Stark shift of O₃ at 200 kV/cm

Treat O₃ as a rigid rotor with principal axes a, b and c, ignoring nuclear spin. Its calculated dipole (B3LYP/def2-TZVPPD) is 0.66 D along the b axis. With no angular momentum about the field, a state is a function of the field's direction n = (x, y, z) in the frame (a, b, c). In GHz, with its rounded rotational constants, a coupling of 0.5034 per D·kV/cm and L = −i n×∇ on the unit sphere,

H = 115 L_x² + 13.6 L_y² + 12.2 L_z² − 66.5y.

Bound its lowest eigenvalue E, and how well 200 kV/cm orients the dipole. All claims are about this model, not about experiment.

Bounds, including derived ones and any figure marked "at least", are rounded outwards (lower ones down, upper ones up). Gaps and percentages come from the printed bounds.

The field term alone gives E ≥ −66.5. To use the kinetic energy, take Barta's bound E ≥ min Hψ/ψ with ψ = exp(k·n). The linear part of this local energy is (127.2k_y − 66.5)y, when k_x = k_z = 0, and the rest is −115(n×k)_x² − 13.6(n×k)_y² − 12.2(n×k)_z². Cancelling the linear part, with k ≈ (0, 0.523, 0), proves E ≥ −31.5. The better choice k = (0, 0.4, 0) has

Hψ/ψ ≈ −15.62y − 1.95x² − 18.4z².

Add 18.5(x² + y² + z² − 1), which is zero, and complete the squares:

16.55x² + 18.5(y − 0.4222)² + 0.1z² − 21.8.

Done in exact fractions, this gives E ≥ −21.8.

From above, k = (0, 0.5, 0) has |⟨n⟩| = coth 2|k| − 1/(2|k|) = 0.313035, with |k| = 0.500000, and energy (0.313035/0.500000)(63.6·0.5² − 66.5·0.5). Hence E ≤ −10.86.

For a convergent ladder, keep the spherical harmonics up to J, and within the rest replace the field term by its minimum, −66.5. That lowers H and leaves only shell J + 1 coupled; higher shells lie above 12.2(J + 2)(J + 3) − 66.5. At J = 0 the coupled levels solve E = −66.5²/[3(60.70 − E)], the rest of shell 1 lies at −40.70 and 62.10, and the bound is the least of all these.

J | lower | Ritz (upper) | gap/|E| | time
0 | −41 | 0 | 370% | 5 ms
1 | −12.0 | −10.6 | 13% | 6 ms
2 | −11.089 | −11.074 | 0.14% | 7 ms
3 | −11.08532 | −11.08519 | 0.0012% | 6 ms
4 | −11.085294 | −11.085292 | 1.8×10⁻⁵% | 8 ms

So the exponentials miss E by 97% from below and 2.0% from above, and the ladder passes them at J = 1 and J = 2. Second-order perturbation theory, −(66.5²/127.2)/3 = −11.589, is too low by at least 0.50. Harmonic libration about the field, with quanta 40.28 and 123.7, gives half their sum less 66.5, or 15.49, too high by at least 26.

E is concave in the field, and its slope against the relative field is −66.5⟨cos⟩, for the angle between dipole and field. At 198 and 202 kV/cm it is at least −10.8739 and −11.2985, against at most −11.0852 midway. So (−10.8739 + 11.0852)/0.01 ≤ 66.5⟨cos⟩ ≤ (−11.0852 + 11.2985)/0.01, and for O₃ ⟨cos⟩ lies in [0.3177, 0.3208]. The next eigenvalue of this H, 25.8 above E without a field, lies in [20.02911, 20.02914] by the last row's matrices, which is 31.1144 to 31.1145 above it.

Gaps and ratios use the printed bounds unless stated. Intermediate decimals and uncertified values are each rounded from full precision, but the libration estimate uses the printed ones. The comparisons with E use the table's best bounds, which are tighter than the worked exponentials'.